Torsional levels of 2-phenylpyrimidine

Let φ be the N–C–C–C dihedral angle of 2-phenylpyrimidine (SMILES c1ccc(-c2ncccn2)cc1). In cm⁻¹, on 2π-periodic functions,

H = −F d²/dφ² + V, F = 0.393, V = 930 − 1102 cos 2φ + 152 cos 4φ + 20 cos 6φ.

V was fitted to MP2/def2-TZVP energies along a relaxed scan (rms error 2 cm⁻¹), and F to the inverse reduced moment of inertia; the rounded numbers define H. Let E₀ < E₁ < … be the levels whose states are even in φ and have period π. Bound the ground level E₀ and the spacings above it, and find what they prove about the shape of 2-phenylpyrimidine. All claims are about this model, not about experiment.

Bounds, including derived ones, the tabulated min U and any figure marked "at least" or "at most", are rounded outwards (lower ones down, upper ones up). Percentages come from the printed numbers.

Between 0° and 90°, V peaks at 90° (2164.0). The well at 0° has V = 0.000 and V″ = 1256.00, so its harmonic quantum is √(2·0.393·1256.00) = 31.420 and its harmonic ground level 15.710.

For any S(φ), Barta's inequality with exp S gives E₀ ≥ min U, where U = V − 0.393(S″ + S′²). A cosine series S makes U a polynomial in cos 2φ, whose minimum is checked by Sturm's theorem.

S = 10.3 cos 2φ gives U ≈ 846.613 − 1085.808 cos 2φ + 235.387 cos 4φ + 20.000 cos 6φ, with the minimum 15.741 at 6°.

S = 20.7357 cos 2φ − 2.56104 cos 4φ gives a U with the minima 16.49073 at 5° and 16.49104 at 18°.

S = 20.28395 cos 2φ − 2.374958 cos 4φ − 0.032531 cos 6φ gives a U with the minima 16.492041 at 4° and 16.492063 at 14°.

cosines in S | best min U found | distance to the upper bound 16.492854, relative to the zero-point energy 16.5 | time
1 | 15.74 | 4.6% | 70 ms
2 | 16.4907 | 0.013% | 100 ms
3 | 16.49204 | 0.0049% | 200 ms

Excited levels need another argument. Keep cos mφ for even m ≤ M. Within the omitted waves H ≥ 0.393m², and only the first 3 of them couple back, so a finite matrix bounds every level from below. That floor passes E₁ only from m ≈ √(87.38/0.393) = 14.9. The upper ends are Ritz values, and the results after this table use M = 50. Rows that would repeat the one above are left out.

M | E₀ | E₁ | time
10 | [−238, 20] | [21, 170] | 6 ms
20 | [−109, 17] | [16, 88] | 8 ms
30 | [16.492853, 16.492854] | [87.3747, 87.3761] | 10 ms
40 | [16.492853, 16.492854] | [87.376007, 87.376008] | 10 ms

In this table Barta's bound with 3 cosines is passed at M = 30. The lowest harmonic level, 15.710, is too low by at least 0.78.

With E₁ in [87.376007, 87.376008], the spacing E₁ − E₀ is 70.883 to 70.884. The same truncation works in the other sectors, where the bounds are subtracted before rounding. Among sin mφ with even m, the lowest level is 34.295 to 34.296 above E₀. Among cos mφ with odd m, the lowest level is at most 2×10⁻⁹ above E₀. Among sin mφ with odd m, the lowest level is 34.295 to 34.296 above E₀. E₀ is about 2147.5 below the lowest peak, at 90°.

Gaps and ratios use the printed bounds unless stated. Intermediate decimals and uncertified values are each rounded from full precision.